Mean-field theory and entanglement in the transverse-field Ising model on two triangles that share a side

Each site has a spin ½ with Pauli matrices X, Y, Z, and a string is a product of these. Is the lowest energy of a product of single-site states also a lower bound on the lowest eigenvalue E₀?
  (a) H = 2Z₁Z₂ + 2Z₁Z₃ + 2Z₂Z₃ + 2Z₂Z₄ + 2Z₃Z₄ − 3X₁ − 3X₂ − 3X₃ − 3X₄
  (b) H = Z₁Z₂ + Z₁Z₃ − 2Z₂Z₃ + Z₂Z₄ + Z₃Z₄ − 4X₁ − 3X₂ − 3X₃ − 4X₄

Bounds are rounded outwards (lower ones down, upper ones up). Percentages come from the rounded numbers as printed.

(a) Such a product, with Bloch vectors (xᵢ, yᵢ, zᵢ), has the energy E = 2z₁z₂ + 2z₁z₃ + 2z₂z₃ + 2z₂z₄ + 2z₃z₄ − 3x₁ − 3x₂ − 3x₃ − 3x₄. Each vector has length at most 1, so with one Lagrange multiplier for each site,
  L = 4(x₁² + z₁²) + 4(x₂² + z₂²) + 4(x₃² + z₃²) + 4(x₄² + z₄²) ≤ 16,
and completing the squares gives
  2E + L + 9 = (1/4)(4x₁ − 3)² + (1/4)(4x₂ − 3)² + (1/4)(4x₃ − 3)² + (1/4)(4x₄ − 3)² + (2z₁ + z₂ + z₃)² + (z₂ + z₃ + 2z₄)² + 2z₂² + 2z₃².
So every product of single-site states, and every mixture of them, has E ≥ −(16 + 9)/2 = −25/2 = −12.5.

Now allow entanglement, and start from the state with X₁ = X₂ = X₃ = X₄ = 1. With c = cos θ and s = sin θ, U = exp(iθG/2) has U†PU = cP + i·sPG if P anticommutes with G. Apply U in turn for
  G = Z₃Y₄, c₁ = 24/25, s₁ = −7/25
  G = Y₁Z₃, c₂ = 24/25, s₂ = −7/25
  G = Y₁Z₂, c₃ = 24/25, s₃ = −7/25
  G = Z₂Y₄, c₄ = 24/25, s₄ = −7/25
Only products of the fixed strings have nonzero means in the starting state, so ⟨Z₁Z₂⟩ = c₂s₃ = −168/625, ⟨Z₁Z₃⟩ = s₂c₃ = −168/625, ⟨Z₂Z₃⟩ = 0, ⟨Z₂Z₄⟩ = c₁s₄ = −168/625, ⟨Z₃Z₄⟩ = s₁c₄ = −168/625, ⟨X₁⟩ = c₂c₃ = 576/625, ⟨X₂⟩ = c₃c₄ = 576/625, ⟨X₃⟩ = c₁c₂ = 576/625, ⟨X₄⟩ = c₁c₄ = 576/625. This gives ⟨H⟩ = 2·(−168/625) + 2·(−168/625) + 2·(−168/625) + 2·(−168/625) − 3·(576/625) − 3·(576/625) − 3·(576/625) − 3·(576/625) = −13.2096. That is 5.7% deeper than the bound on products. So mean-field theory gives no lower bound, and every ground state is entangled.

On any set of mutually anticommuting strings P, Σ⟨P⟩² ≤ 1, because the operator Σ⟨P⟩P has the mean Σ⟨P⟩² and squares to that same number. These inequalities can be added with weights. The weighted sets
  4 × {Z₁Z₂, X₁}
  1 × {Z₁Z₃, X₁}
  3 × {Z₁Z₃, X₃}
  4 × {Z₂Z₃, X₂}
  1 × {Z₂Z₄, X₂}
  3 × {Z₂Z₄, X₄}
  2 × {Z₃Z₄, X₃}
  2 × {Z₃Z₄, X₄}
add up to 4⟨Z₁Z₂⟩² + 4⟨Z₁Z₃⟩² + 4⟨Z₂Z₃⟩² + 4⟨Z₂Z₄⟩² + 4⟨Z₃Z₄⟩² + 5⟨X₁⟩² + 5⟨X₂⟩² + 5⟨X₃⟩² + 5⟨X₄⟩² ≤ 20. By Cauchy–Schwarz, with each squared coupling divided by its coefficient in that sum,
  ⟨H⟩² ≤ 20·(4/4 + 4/4 + 4/4 + 4/4 + 4/4 + 9/5 + 9/5 + 9/5 + 9/5) = 244,
so all states have ⟨H⟩ ≥ −2√61 ≥ −15.6205.

Hence −15.6205 ≤ E₀ ≤ −13.2096, a gap of 18% of the trial energy's depth below the spectrum's mean (at 0). Numerically (uncertified) E₀ ≈ −13.2354, so the lower bound has 99% of the slack.

(b) Here E = z₁z₂ + z₁z₃ − 2z₂z₃ + z₂z₄ + z₃z₄ − 4x₁ − 3x₂ − 3x₃ − 4x₄. With
  L = 4(x₁² + z₁²) + 3(x₂² + z₂²) + 3(x₃² + z₃²) + 4(x₄² + z₄²) ≤ 14,
we have
  2E + L + 14 = 4(x₁ − 1)² + 3(x₂ − 1)² + 3(x₃ − 1)² + 4(x₄ − 1)² + (1/4)(4z₁ + z₂ + z₃)² + (1/4)(z₂ + z₃ + 4z₄)² + (5/2)(z₂ − z₃)².
So every product of single-site states has E ≥ −(14 + 14)/2 = −14.

Now allow entanglement, and take these blocks side by side (unnormalized, with Z = 1 on ↑):
  5|↑↑↑⟩ + 4|↑↑↓⟩ + 4|↑↓↑⟩ + 7|↑↓↓⟩ + 7|↓↑↑⟩ + 4|↓↑↓⟩ + 4|↓↓↑⟩ + 5|↓↓↓⟩ on sites 1, 2 and 3, with ⟨X₁⟩ = 51/53, ⟨X₂⟩ = ⟨X₃⟩ = 48/53, ⟨Z₂⟩ = ⟨Z₃⟩ = 0, ⟨Z₁Z₂⟩ = ⟨Z₁Z₃⟩ = −12/53, ⟨Z₂Z₃⟩ = 21/53
  |↑⟩ + |↓⟩ on site 4, with ⟨X₄⟩ = 1, ⟨Z₄⟩ = 0
A term's mean is the product of its parts' means in the blocks. This gives ⟨H⟩ = −12/53 − 12/53 − 2·(21/53) − 4·(51/53) − 3·(48/53) − 3·(48/53) − 4 = −770/53 ≤ −14.5283. That is 3.8% deeper than the bound on products, so the ground state is entangled.

The weighted sets
  3 × {Z₁Z₂, X₁}
  2 × {Z₁Z₃, X₁}
  1 × {Z₁Z₃, X₃}
  4 × {Z₂Z₃, X₂}
  2 × {Z₂Z₃, X₃}
  3 × {Z₂Z₄, X₄}
  1 × {Z₃Z₄, X₃}
  2 × {Z₃Z₄, X₄}
add up to 3⟨Z₁Z₂⟩² + 3⟨Z₁Z₃⟩² + 6⟨Z₂Z₃⟩² + 3⟨Z₂Z₄⟩² + 3⟨Z₃Z₄⟩² + 5⟨X₁⟩² + 4⟨X₂⟩² + 4⟨X₃⟩² + 5⟨X₄⟩² ≤ 18. By Cauchy–Schwarz,
  ⟨H⟩² ≤ 18·(1/3 + 1/3 + 4/6 + 1/3 + 1/3 + 16/5 + 9/4 + 9/4 + 16/5) = 1161/5,
so all states have ⟨H⟩ ≥ −15.2382.

Hence −15.2382 ≤ E₀ ≤ −14.5283, a gap of 4.9% of the trial energy's depth below the spectrum's mean (at 0). Numerically E₀ ≈ −14.7584, so the lower bound has 68% of the slack.